Temple's inequality for a Coulomb-plus-linear potential in three dimensions

(a) A particle in three dimensions has H = −∇² + V with V = r/5 − 1/r (ħ²/2m = 1). E₀ is its lowest energy with angular momentum ℓ = 1. Enclose E₀ from the mean and variance of H in simple states, with a proved bound on the next level.
(b) As in (a), with V = r/5 − 4/r.

Bounds are rounded outwards (lower ones down, upper ones up), ρ is rounded down, and energy variances are rounded up. Gaps and percentages come from the rounded numbers as printed.

(a) Writing ψ = rYf(r), with Y a spherical harmonic, makes f a radial function in 5 dimensions, with ∇²f = f″ + 4f′/r and weight r⁴.

Let E₁ be the next level in this sector. The Coulomb potential V₀ = −4/r has levels eₙ = −4/(n + 2)². Since
  r(V − V₀ − 48/31) = r²/5 − 48r/31 + 3 = (1/5)(r − 120/31)² + 3/961 ≥ 0
min–max gives E₁ ≥ −4/9 + 48/31 = 308/279.

If E₁ ≥ ρ, then (H − E₀)(H − ρ) ≥ 0, so a state of mean energy η < ρ and variance σ² gives Temple's bounds η − σ²/(ρ − η) ≤ E₀ ≤ η. Take ρ = 11/10.

For f = φ = e^(−2r/3), (H + 4/9)f = (r/5 + 5/(3r))φ. Averaging over the normalized φ², ⟨rⁿ⁺¹⟩/⟨rⁿ⟩ = 3(n + 5)/4, so ⟨1/r²⟩ = 4/27, ⟨1/r⟩ = 1/3, ⟨r⟩ = 15/4 and ⟨r²⟩ = 135/8. Then
  (f, (H + 4/9)f) = ⟨r/5 + 5/(3r)⟩ = 3/4 + 5/9 = 47/36
  ‖(H + 4/9)f‖² = ⟨r²/25 + 2/3 + 25/(9r²)⟩ = 27/40 + 2/3 + 100/243 = 17041/9720
so η = −4/9 + 47/36 = 31/36 and σ² = 17041/9720 − (47/36)² = 947/19440. Thus E₀ ≥ 31/36 − (947/19440)/(11/10 − 31/36) = 763/1161 > 0.657.

For f = (1 + r)φ with φ = e^(−r), (H − 1)f = (r²/5 − 9r/5 + 3 − 1/r)φ. Averaging over the normalized φ², ⟨rⁿ⁺¹⟩/⟨rⁿ⟩ = (n + 5)/2, so ⟨1/r²⟩ = 1/3, ⟨1/r⟩ = 1/2, ⟨r⟩ = 5/2, ⟨r²⟩ = 15/2, ⟨r³⟩ = 105/4 and ⟨r⁴⟩ = 105. Then
  ‖f‖² = ⟨r² + 2r + 1⟩ = 15/2 + 5 + 1 = 27/2
  (f, (H − 1)f) = ⟨r³/5 − 8r²/5 + 6r/5 + 2 − 1/r⟩ = 21/4 − 12 + 3 + 2 − 1/2 = −9/4
  ‖(H − 1)f‖² = ⟨r⁴/25 − 18r³/25 + 111r²/25 − 56r/5 + 63/5 − 6/r + 1/r²⟩ = 21/5 − 189/10 + 333/10 − 28 + 63/5 − 3 + 1/3 = 8/15
so η = 1 + (−9/4)/(27/2) = 5/6 and σ² = (8/15)/(27/2) − (1/6)² = 19/1620. Thus E₀ ≥ 5/6 − (19/1620)/(11/10 − 5/6) = 341/432 > 0.789.

So 0.789 ≤ E₀ ≤ 0.834, a gap of 8.8% of the kinetic energy (0.509). Numerically (uncertified) E₀ ≈ 0.8257. On the same scale the lower bounds 0.657 and 0.789 miss it by 33% and 7.2%, and the upper bounds 0.862 and 0.834 by 7.1% and 1.6%. With the numerical E₁ ≈ 1.418 for ρ, the last state would give about 0.8133 (uncertified).

(b) The Coulomb potential V₀ = −6/r has levels eₙ = −9/(n + 2)². Since
  r(V − V₀ − 5/4) = r²/5 − 5r/4 + 2 = (1/5)(r − 25/8)² + 3/64 ≥ 0
min–max gives E₁ ≥ −1 + 5/4 = 1/4.

Take ρ = 1/4.

For f = φ = e^(−7r/6), (H + 49/36)f = (r/5 + 2/(3r))φ. Averaging over the normalized φ², ⟨rⁿ⁺¹⟩/⟨rⁿ⟩ = 3(n + 5)/7, so ⟨1/r²⟩ = 49/108, ⟨1/r⟩ = 7/12, ⟨r⟩ = 15/7 and ⟨r²⟩ = 270/49. Then
  (f, (H + 49/36)f) = ⟨r/5 + 2/(3r)⟩ = 3/7 + 7/18 = 103/126
  ‖(H + 49/36)f‖² = ⟨r²/25 + 4/15 + 4/(9r²)⟩ = 54/245 + 4/15 + 49/243 = 41003/59535
so η = −49/36 + 103/126 = −137/252 and σ² = 41003/59535 − (103/126)² < 0.0205. Thus E₀ ≥ −137/252 − 0.0205/(1/4 + 137/252) > −0.56949.

For f = (1 + 2r/5)φ with φ = e^(−7r/5), (H + 1)f = (2r²/25 − 23r/125 + 4/5)φ. Averaging over the normalized φ², ⟨rⁿ⁺¹⟩/⟨rⁿ⟩ = 5(n + 5)/14, so ⟨r⟩ = 25/14, ⟨r²⟩ = 375/98, ⟨r³⟩ = 1875/196 and ⟨r⁴⟩ = 9375/343. Then
  ‖f‖² = ⟨4r²/25 + 4r/5 + 1⟩ = 30/49 + 10/7 + 1 = 149/49
  (f, (H + 1)f) = ⟨4r³/125 + 4r²/625 + 17r/125 + 4/5⟩ = 15/49 + 6/245 + 17/70 + 4/5 = 673/490
  ‖(H + 1)f‖² = ⟨4r⁴/625 − 92r³/3125 + 2529r²/15625 − 184r/625 + 16/25⟩ = 60/343 − 69/245 + 7587/12250 − 92/175 + 16/25 = 53759/85750
so η = −1 + (673/490)/(149/49) = −817/1490 and σ² = (53759/85750)/(149/49) − (673/1490)² < 0.00216. Thus E₀ ≥ −817/1490 − 0.00216/(1/4 + 817/1490) > −0.55103.

So −0.55103 ≤ E₀ ≤ −0.54832, a gap of 0.20% of the kinetic energy (1.38). Numerically (uncertified) E₀ ≈ −0.549242. On the same scale the lower bounds −0.56949 and −0.55103 miss it by 1.5% and 0.13%, and the upper bounds −0.54365 and −0.54832 by 0.41% and 0.067%. With the numerical E₁ ≈ 0.5018 for ρ, the last state would give about −0.550379 (uncertified).